Weighted cluster bounds for the ionic t–V model on the honeycomb lattice at n = 1/3

Spinless fermions move on an infinite two-dimensional lattice with sites A and B in each cell. Each cell's bonds, with the far end's cell offset in brackets, are A–B, B–A(1,0), B–A(0,1). Each site has three bonds.

  H = Σ_bonds [−t T_ij + V n_i n_j] + Σ_sites ε n_i,

with T_ij = c†_i c_j + h.c. and n_i = c†_i c_i. Here t = 1 and V = 1.5; ε = 1 on A; ε = −1 on B. There are n = 1/3 fermions per site, or 2/3 per cell, and e is the ground-state energy per site. How well do clusters of 2 to 14 sites bound e from below?

Bounds are rounded outwards (lower ones down, upper ones up), and levels are rounded down unless marked “about”. Unless stated otherwise, gaps and percentages come from the printed numbers.

Single bonds. Sharing each site's terms equally among its bonds writes H as a sum of two-site operators h.
  3 per cell (1 = A, 2 = B): h = −T_12 + 1.5 n_1 n_2 + (1/3) n_1 − (1/3) n_2. With N = 0 to 2 fermions the lowest levels are 0, −(1/3)√10 ≥ −1.0541 and 1.5.
A bond holds N = 2/3 on average, and the cheapest mixture has N = 0 and 1, with weights 1/3 and 2/3, so e ≥ 3/2 × [1/3 × (0) + 2/3 × (−1.0541)] = −1.0541.

Upper bounds come from trial states. Uncorrelated sites, filled at random so as to minimize just the on-site terms, have energy −1/3. A Hartree–Fock state with about equal densities on equivalent sites gives e ≤ −0.6411. Separate strips holding 11/12 of the bonds, in matrix-product states of bond dimension 50, give e ≤ −0.6269. A gap is the distance from a lower bound to −0.6411, relative to the energy −1/3 + 0.6411 ≈ 0.3078 gained over the uncorrelated sites.

Anderson's clusters. Averaging a ground state over the lattice's symmetries keeps its energy and gives equivalent terms equal means. So if a cluster operator h has the same total coefficient, for each type of term, as one cell of H − μ Σ n_i, then 2e − (2/3)μ = ⟨h⟩, which is at least the lowest level λ of h over all sectors of particle number. Each bound has its own best μ, and a cluster's means refer to a mixture of the lowest states of h with the right density. The table gives the lower bound on e when each total is shared equally, and when the shares are optimized. Sites are named by position, so B10 is site B of cell (1,0).
row | sites | shape | bonds | largest sector | equal weights | optimized | gap | seconds
(a) | A00 B00 A01 | path | 2 | 3 | −1.0541 | −1.0541 | 134% | <0.1
(b) | A00 B00 A01 A10 | star | 3 | 6 | −1.0327 | −1.0327 | 127% | <0.1
(c) | A01 B01 A10 B10 A11 | path | 4 | 10 | −0.9250 | −0.8872 | 80% | <0.1
(d) | A00 B00 A01 B01 A10 | tree | 4 | 10 | −0.9144 | −0.8636 | 72% | <0.1
(e) | B00 A01 B01 A10 B10 A11 | 6-ring | 6 | 20 | −0.7883 | −0.7883 | 48% | <0.1
(f) | A01 B01 A02 B10 A11 B11 | tree | 5 | 20 | −0.8823 | −0.7473 | 35% | 0.1
(g) | A00 B00 A01 B01 A10 B10 A11 | 6-ring, one dangling site | 7 | 35 | −0.8200 | −0.7779 | 44% | 0.1
(h) | A01 B01 A02 B02 B10 A11 B11 | tree | 6 | 35 | −0.8267 | −0.7469 | 34% | 0.2
(i) | A01 B01 A02 B02 B10 A11 B11 A12 | 6-ring, two dangling sites | 8 | 70 | −0.7959 | −0.7390 | 32% | 0.3
(j) | A01 B01 A02 A10 B10 A11 B11 A20 | tree | 7 | 70 | −0.8871 | −0.7413 | 33% | 0.2
(k) | A01 B01 A02 B02 B10 A11 B11 A12 A21 | 6-ring, three dangling sites | 9 | 126 | −0.8113 | −0.7365 | 31% | 0.3
(l) | B00 A01 B01 A02 B02 A10 B10 A11 B11 A12 | two 6-rings | 11 | 252 | −0.7646 | −0.7285 | 28% | 0.5
(m) | A01 B01 A02 B02 B10 A11 B11 A12 B12 A21 | 6-ring, four dangling sites | 10 | 252 | −0.7898 | −0.7219 | 26% | 0.9
(n) | A01 B01 A02 B02 A10 B10 A11 B11 A12 A20 B20 A21 | two 6-rings, two dangling sites | 13 | 924 | −0.7925 | −0.7198 | 26% | 1
(o) | B02 A11 B11 A12 B12 A13 B20 A21 B21 A22 B22 A31 | 6-ring, six dangling sites | 12 | 924 | −0.7677 | −0.7064 | 21% | 1
(p) | A01 B01 A02 B02 B10 A11 B11 A12 B12 A20 B20 A21 B21 A22 | three 6-rings, one dangling site | 16 | 3432 | −0.7472 | −0.7008 | 19% | 11
(q) | A02 B02 A03 A11 B11 A12 B12 A13 B20 A21 B21 A22 B22 A31 | 6-ring, eight dangling sites | 14 | 3432 | −0.8099 | −0.7051 | 21% | 3
With equal weights (g), (h), (i), (j), (k), (m), (n), (o) and (q) each lose to some smaller cluster. Optimized, (h) with 7 sites beats every equal-weight row. At equal size, optimized (f) beats (e), (h) beats (g), (m) beats (l) and (o) beats (n) despite having fewer bonds.

Number the sites as listed, from 1. Row (c) has bonds 12 25 34 45. Its optimized weights, at μ = −1.3, round to
  h = −0.64(T_12 + T_34)/2 − 2.36(T_25 + T_45)/2 + 1.36(n_1 n_2 + n_3 n_4)/2 + 3.14(n_2 n_5 + n_4 n_5)/2 + 0.31(n_1 + n_3)/2 + 1.99 n_5 + 0.3(n_2 + n_4)/2.
With 0, 1, 2, … fermions the lowest levels are about 0.00, −0.907, −0.908, −0.22, 1.18, 7.10. The proved minimum gives e ≥ [−0.9078 − 1.3 × 2/3]/2 ≥ −0.8873. Keeping more decimals of the minimum gives −0.8872.

Row (d) has bonds 12 23 25 34. Its optimized weights, at μ = −1.13, round to
  h = −0.55(T_12 + T_25)/2 − 1.41 T_23 − 1.04 T_34 + 2.09(n_1 n_2 + n_2 n_5)/2 + 0.94 n_2 n_3 + 1.47 n_3 n_4 − 0.31(n_1 + n_5)/2 + 2.44 n_3 + 0.04 n_2 + 0.09 n_4.
The levels are about 0.00, −0.974, −0.974, −0.86, 0.93, 6.76. The proved minimum gives e ≥ [−0.9740 − 1.13 × 2/3]/2 ≥ −0.8637. A separate certificate, not shown, has less rounded coefficients, and its own minimum over all particle numbers gives −0.8636.

Row (f) has bonds 12 23 25 45 56. Its optimized weights, at μ = −0.53, round to
  h = −0.1(T_12 + T_23)/2 − 1.24 T_25 − 1.66(T_45 + T_56)/2 + 1.37(n_1 n_2 + n_2 n_3)/2 + 0.76 n_2 n_5 + 2.37(n_4 n_5 + n_5 n_6)/2 − 0.23(n_1 + n_3)/2 + 1.76 n_5 − 0.07 n_2 − 0.4(n_4 + n_6)/2.
The levels are about 0.00, −1.142, −1.141, −1.140, −1.121, −0.06, 5.56. The proved minimum gives e ≥ [−1.1424 − 0.53 × 2/3]/2 ≥ −0.7479. A separate certificate with less rounded coefficients gives −0.7473.

Row (k) has bonds 12 23 26 34 48 56 67 78 79. In its certificate, at μ = −0.87, h is the sum over rows of the coefficient times the average of the operators.
operators | equal share | mean at equal shares (uncertified) | optimized coefficient, rounded
T_ij, total −3:
  T_12, T_79 | 2/9 | 0.57 | −0.08
  T_23, T_78 | 2/9 | 0.50 | −0.29
  T_26, T_67 | 2/9 | 0.37 | −1.82
  T_34, T_48 | 2/9 | 0.46 | −0.15
  T_56 | 1/9 | 0.43 | −0.66
n_i n_j, total 4.5:
  n_1 n_2, n_7 n_9 | 2/9 | 0.001 | 0.71
  n_2 n_3, n_7 n_8 | 2/9 | 0.03 | 0.72
  n_2 n_6, n_6 n_7 | 2/9 | 0.06 | 1.89
  n_3 n_4, n_4 n_8 | 2/9 | 0.03 | 0.15
  n_5 n_6 | 1/9 | 0.01 | 1.03
n_i on A, total 1.87:
  n_1, n_9 | 2/5 | 0.15 | −0.08
  n_3, n_8 | 2/5 | 0.19 | 0.25
  n_6 | 1/5 | 0.18 | 1.7
n_i on B, total −0.13:
  n_2, n_7 | 1/2 | 0.58 | −0.09
  n_4 | 1/4 | 0.50 | 0.06
  n_5 | 1/4 | 0.33 | −0.1
The levels are about 0.00, −0.884, −0.897, −0.894, −0.83, −0.64, −0.41, 0.16, 1.05, 6.24. The proved minimum gives e ≥ [−0.8971 − 0.87 × 2/3]/2 ≥ −0.7386. A separate certificate with less rounded coefficients gives −0.7365. Equal weights let ⟨n_2⟩ exceed ⟨n_5⟩ by 0.25, and the optimum brings both to about 0.48.

Reweighting (k) gains 0.0748, or 44% of its gap at equal weights. By the unrounded bounds of separate runs, reweighting only n_i n_j gives 48% of that gain, only T_ij gives 14% and only n_i gives 11%. Reweighting all but n_i n_j gives 90%, all but T_ij gives 51% and all but n_i gives 71%.

The gap 0.0954 of (k) splits among the terms of H by the difference of their uncertified means:
term | coefficient per site | mean in the bound | in the best trial state | part of the gap
T_ij | −1.5 | 0.4355 | 0.3433 | 0.1383
n_i n_j | 2.25 | 0.0276 | 0.0374 | 0.0221
n_i on A | 0.5 | 0.1881 | 0.1229 | −0.0326
n_i on B | −0.5 | 0.4786 | 0.5437 | −0.0326
These approximate parts add up to 0.0952.

Result: −0.7008 ≤ e ≤ −0.6411, a gap of 19%. The lower bound comes from row (p), by a separate certificate that is not shown.